Handy–Bessis bounds for the well exp(4x) − 15 exp(2x) + exp(−x) + exp(−2x)

A particle on the whole line has H = ½p² + V, with V = exp(4x) − 15 exp(2x) + exp(−x) + exp(−2x) and ħ = m = 1. Bound the lowest level, E₀.

Bounds, including derived ones, are rounded outwards (lower ones down, upper ones up). Widths and widening factors come from the printed numbers.

In z = eˣ the potential is z⁴ − 15z² + z⁻¹ + z⁻², and a prime is d/dx = z d/dz. The lowest state has no node, so μₜ = ∫zᵗψ dx are the moments of a positive measure. For a test function h, (H − E)h = R with
  R = −0.5h″ + (z⁴ − 15z² + z⁻¹ + z⁻² − E)h.
At E = E₀, ∫Rψ dx = 0. Taking h = zᵗ for any integer t gives
  μₜ₊₄ − 15μₜ₊₂ − [0.5t² + E]μₜ + μₜ₋₁ + μₜ₋₂ = 0
With μ₀ = 1, in terms of E, μ₁, μ₋₁, μ₂, μ₋₂ and μ₃,
  μ₄ = E − μ₋₁ + 15μ₂ − μ₋₂
  μ₋₃ = 15μ₁ + 0.5μ₋₁ + Eμ₋₁ − μ₋₂ − μ₃
  μ₅ = −1 + 0.5μ₁ + Eμ₁ − μ₋₁ + 15μ₃
  μ₋₄ = 15 − 15μ₁ − 0.5μ₋₁ − Eμ₋₁ − μ₂ + 3μ₋₂ + Eμ₋₂ + μ₃

Their Hankel matrix must be positive, also when weighted by z. Where that fails, some h has R > 0, which the integral above forbids at E₀. At E = −50,
  h = 0.5z² − 5.8z + 24.484 − 45.6z⁻¹ + 37z⁻² − 10z⁻³ + z⁻⁴
  h″ = 2z² − 5.8z − 45.6z⁻¹ + 148z⁻² − 90z⁻³ + 16z⁻⁴
  R = 0.5z⁶ − 5.8z⁵ + 16.984z⁴ + 41.4z³ − 306.26z² + 387.4z + 664.9 − 2088.516z⁻¹ + 1739.884z⁻² − 463.6z⁻³ + 69z⁻⁴ − 9z⁻⁵ + z⁻⁶
R is positive for z > 0, with minimum 0.0058 at z ≈ 2.77. As h > 0 too, the local energy E + R/h exceeds E, and E₀ > −50 (Barta).
At E = −40,
  h = 0.011z³ − 0.21z² + 1.617z − 6.4871 + 14.7525z⁻¹ − 19.57z⁻² + 14.9z⁻³ − 6z⁻⁴ + z⁻⁵
  h″ = 0.099z³ − 0.84z² + 1.617z + 14.7525z⁻¹ − 78.28z⁻² + 134.1z⁻³ − 96z⁻⁴ + 25z⁻⁵
  R = 0.011z⁷ − 0.21z⁶ + 1.452z⁵ − 3.3371z⁴ − 9.112z³ + 69.7675z² − 142.715z + 29.473 + 355.35365z⁻¹ − 645.3946z⁻² + 509.1325z⁻³ − 196.67z⁻⁴ + 36.4z⁻⁵ − 5z⁻⁶ + z⁻⁷
R is positive for z > 0, with minimum 2.4×10⁻⁴ at z ≈ 2.03. Here h changes sign at z ≈ 1.71 and 3.90. Kept only where h < 0, so that hR < 0, the test function is a trial state of energy below E, so E₀ < −40.
The table has the best bounds found as more moments are used, each with an exactly checked h. Diagonalization guides the search for E. The interval's width is relative to the first excitation energy, E₁ − E₀ ≈ 17.4.

moments | matrix size | E₀ | width | seconds
z⁻³ to z³ | 4 | ≥ −56.3 | — | 0.03
z⁻⁴ to z⁴ | 5 | ≥ −55.6 | — | 0.04
z⁻⁵ to z⁵ | 6 | ≥ −52.1 | — | 0.05
z⁻⁶ to z⁶ | 7 | [−48.4, 6.9] | 3.2 | 0.1
z⁻⁷ to z⁷ | 8 | [−48.4, −41.5] | 0.40 | 0.07
z⁻⁸ to z⁸ | 9 | [−47.4, −43.5] | 0.22 | 0.08
z⁻¹⁰ to z¹⁰ | 11 | [−46.2, −45.0] | 0.069 | 0.1
z⁻¹² to z¹² | 13 | [−45.68, −45.37] | 0.018 | 0.2
z⁻¹⁴ to z¹⁴ | 15 | [−45.65, −45.558] | 0.0053 | 0.3
z⁻¹⁶ to z¹⁶ | 17 | [−45.590, −45.566] | 0.0014 | 0.4

With moments from z⁻¹⁰ to z¹⁰: leaving out the matrix weighted by z widens the interval to [−50.4, 7.6], by a factor of 48.

Let E* be the lowest level for V = exp(4x) − 15 exp(2x) + 0.5 exp(−x) + exp(−2x). With test functions h,
  R = −0.5h″ + (z⁴ − 15z² + 0.5z⁻¹ + z⁻² − E)h
  μₜ₊₄ − 15μₜ₊₂ − [0.5t² + E]μₜ + 0.5μₜ₋₁ + μₜ₋₂ = 0
  μ₄ = E − 0.5μ₋₁ + 15μ₂ − μ₋₂
  μ₋₃ = 15μ₁ + 0.5μ₋₁ + Eμ₋₁ − 0.5μ₋₂ − μ₃
  μ₅ = −0.5 + 0.5μ₁ + Eμ₁ − μ₋₁ + 15μ₃
At E = −50,
  h = 0.15z² − 1.8z + 7.949 − 15.94z⁻¹ + 15z⁻² − 6z⁻³ + z⁻⁴
  h″ = 0.6z² − 1.8z − 15.94z⁻¹ + 60z⁻² − 54z⁻³ + 16z⁻⁴
  R = 0.15z⁶ − 1.8z⁵ + 5.699z⁴ + 11.06z³ − 97.035z² + 144.075z + 172.7 − 696.8555z⁻¹ + 704.979z⁻² − 281.44z⁻³ + 54z⁻⁴ − 5.5z⁻⁵ + z⁻⁶
R is positive for z > 0, with minimum 0.0024 at z ≈ 2.74. Also h > 0, so E* > −50.
Moments from z⁻¹⁶ to z¹⁶ put E* in [−45.789, −45.764], and E* − E₀ in [−0.223, −0.174].